A quantum dot of eleven unit cubes in three layers

Layer 1:
· · ·
A B C
D · ·

Layer 2:
· · ·
· E F
G · ·

Layer 3:
· H ·
I J K
· · ·

Layers are stacked along z, with x to the right and y up the page. Bound the lowest eigenvalue λ of the continuum −∇² in the union of A to K, with ψ = 0 on its surface. Which shared faces matter most to the lower bound?

Bounds are rounded outwards (lower ones down, upper ones up). Gaps and losses come from the printed bounds.

Enlarging the dot lowers λ, so the enclosing 3×3×3 box gives λ ≥ π²(1/9 + 1/9 + 1/9) ≥ 3.289. The ball of the same volume 11, with a radius just under 1.3797, lies lower too (Faber–Krahn), so λ ≥ π²/1.3797² ≥ 5.184. Along a wall-to-wall chord of length ℓ, the kinetic energy is at least π²/ℓ² per unit probability. Summed over the axis-parallel chords through a point, 1/ℓ² is 1/9 + 1/9 + 1/4 = 17/36 in J; 1/9 + 1/9 + 1 = 11/9 in B, C and K; 1/9 + 1/4 + 1 = 49/36 in A, E and F; 1/4 + 1/4 + 1 = 3/2 in D; 1/9 + 1 + 1 = 19/9 in I; 1/4 + 1 + 1 = 9/4 in G and H. So λ ≥ 17π²/36 ≥ 4.660.

A plane section, which costs at least its own lowest level (certified separately), can replace two of the chords. Each cube then pays for its section and for the chord normal to it.

normal | sections and their lower bounds | a cheapest cube | λ ≥
x | BEHJ 9.35; ADG 9.58; CFK 10.96; I 19.73 | B: 9.35 + π²/9 | 10.44
y | ABCEFIJK 3.40; DG 12.33; H 19.73 | A: 3.40 + π²/4 | 5.86
z | HIJK 8.10; ABCD 9.35; EF 12.33; G 19.73 | J: 8.10 + π²/9 | 9.19

The inscribed 2×1×3 box BCEFJK gives λ ≤ 49π²/36 ≤ 13.44. A better trial state mixes the normalized ground states of four boxes, each extended by zero: u₁ on BCEFJK (2×1×3, level 13.44), u₂ on ABC (3×1×1, level 20.84), u₃ on IJK (3×1×1, level 20.84) and u₄ on HJ (1×2×1, level 22.21). Where they overlap, (∫uᵢuⱼ, ∫∇uᵢ·∇uⱼ) is (0.290, 3.51) for u₁u₂ and u₁u₃; (0.129, 0.779) for u₁u₄; (0.429, 5.78) for u₃u₄. These are rounded to the safe side, and ψ = 20u₁ + u₂ + u₃ + 2u₄ has ∫ψ² ≥ 441.236 and ∫|∇ψ|² ≤ 5872.76, so λ ≤ 13.31.

Hersch's method gives each shared face its own number p, and adds p∫ψ² over that face to the energy on one side and −p∫ψ² on the other, which changes nothing in total. Each cube then separates into intervals with these Robin coefficients at their ends (∞ at walls), and λ is at least the lowest cube's level. The table gives each interval's two coefficients and its ground state, with rounded constants and coordinates measured within the cube, and adds up the exact levels, each rounded down.

cube | x ends: ground state | y | z | level ≥
A | (∞, −1.7): sinh(1.55x) | (1.9, ∞): sin(2.27(1−y)) | (∞, ∞): sin(πz) | −2.42 + 5.14 + 9.86 = 12.58
B | (1.7, 0): cos(1.03(1−x)) | (∞, ∞): sin(πy) | (∞, −0.5): sin(1.17z) | 1.05 + 9.86 + 1.35 = 12.26
C | (0, ∞): cos(πx/2) | (∞, ∞): sin(πy) | (∞, −1): z | 2.46 + 9.86 = 12.32
D | (∞, ∞): sin(πx) | (∞, −1.9): sinh(1.80y) | (∞, 2.7): sin(2.41z) | 9.86 − 3.24 + 5.81 = 12.43
E | (∞, 0.4): sin(1.79x) | (∞, ∞): sin(πy) | (0.5, −0.8): cosh(0.880z + 0.65) | 3.20 + 9.86 − 0.78 = 12.28
F | (−0.4, ∞): sin(1.26(1−x)) | (∞, ∞): sin(πy) | (1, 0): cos(0.860(1−z)) | 1.59 + 9.86 + 0.74 = 12.19
G | (∞, ∞): sin(πx) | (∞, ∞): sin(πy) | (−2.7, ∞): sinh(2.67(1−z)) | 9.86 + 9.86 − 7.16 = 12.56
H | (∞, ∞): sin(πx) | (−2.7, ∞): sinh(2.67(1−y)) | (∞, ∞): sin(πz) | 9.86 − 7.16 + 9.86 = 12.56
I | (∞, −2.7): sinh(2.67x) | (∞, ∞): sin(πy) | (∞, ∞): sin(πz) | −7.16 + 9.86 + 9.86 = 12.56
J | (2.7, 1): sin(1.60x + 0.53) | (∞, 2.7): sin(2.41y) | (0.8, ∞): sin(1.96(1−z)) | 2.54 + 5.81 + 3.83 = 12.18
K | (−1, ∞): (1−x) | (∞, ∞): sin(πy) | (0, ∞): cos(πz/2) | 9.86 + 2.46 = 12.32

Hence λ ≥ 12.18, set by J, which beats the planes' 10.44. Subdividing tightens this. Each row below uses the optimal p on its grid for the lower bound, and Rayleigh–Ritz with piecewise triquadratic functions for the upper one. Graded parts grow as 1:3:5 from both ends.

parts per side | numbers p | functions | lower | upper | gap/upper | time
1 | 12 | 25 | 12.27 | 13.14 | 6.6% | 10 ms
2 equal | 180 | 411 | 12.46 | 12.99 | 4.1% | 40 ms
4 equal | 1776 | 4375 | 12.67 | 12.90 | 1.8% | 0.3 s
4 graded | 1776 | 4375 | 12.73 | 12.89 | 1.2% | 0.3 s
6 graded | 6372 | 16115 | 12.797 | 12.869 | 0.56% | 2.4 s

The undivided cubes give 12.27 with optimal p. Here one face at a time is held at p = 0, a plain Neumann cut, and the others are re-optimized.

face | size of its best p | λ ≥ | loss
H–J | 2.75 | 10.67 | 1.60
I–J | 2.75 | 11.47 | 0.80
E–J | 0.83 | 11.62 | 0.65
J–K | 0.98 | 11.88 | 0.39
C–F | 1.01 | 12.16 | 0.11
E–F | 0.41 | 12.17 | 0.10
A–B | 1.79 | 12.20 | 0.07
B–E | 0.53 | 12.23 | 0.04
A–D | 1.95 | 12.26 | 0.01
D–G | 2.75 | 12.27 | <0.01
F–K | 0.06 | 12.27 | <0.01
B–C | 0.02 | 12.27 | <0.01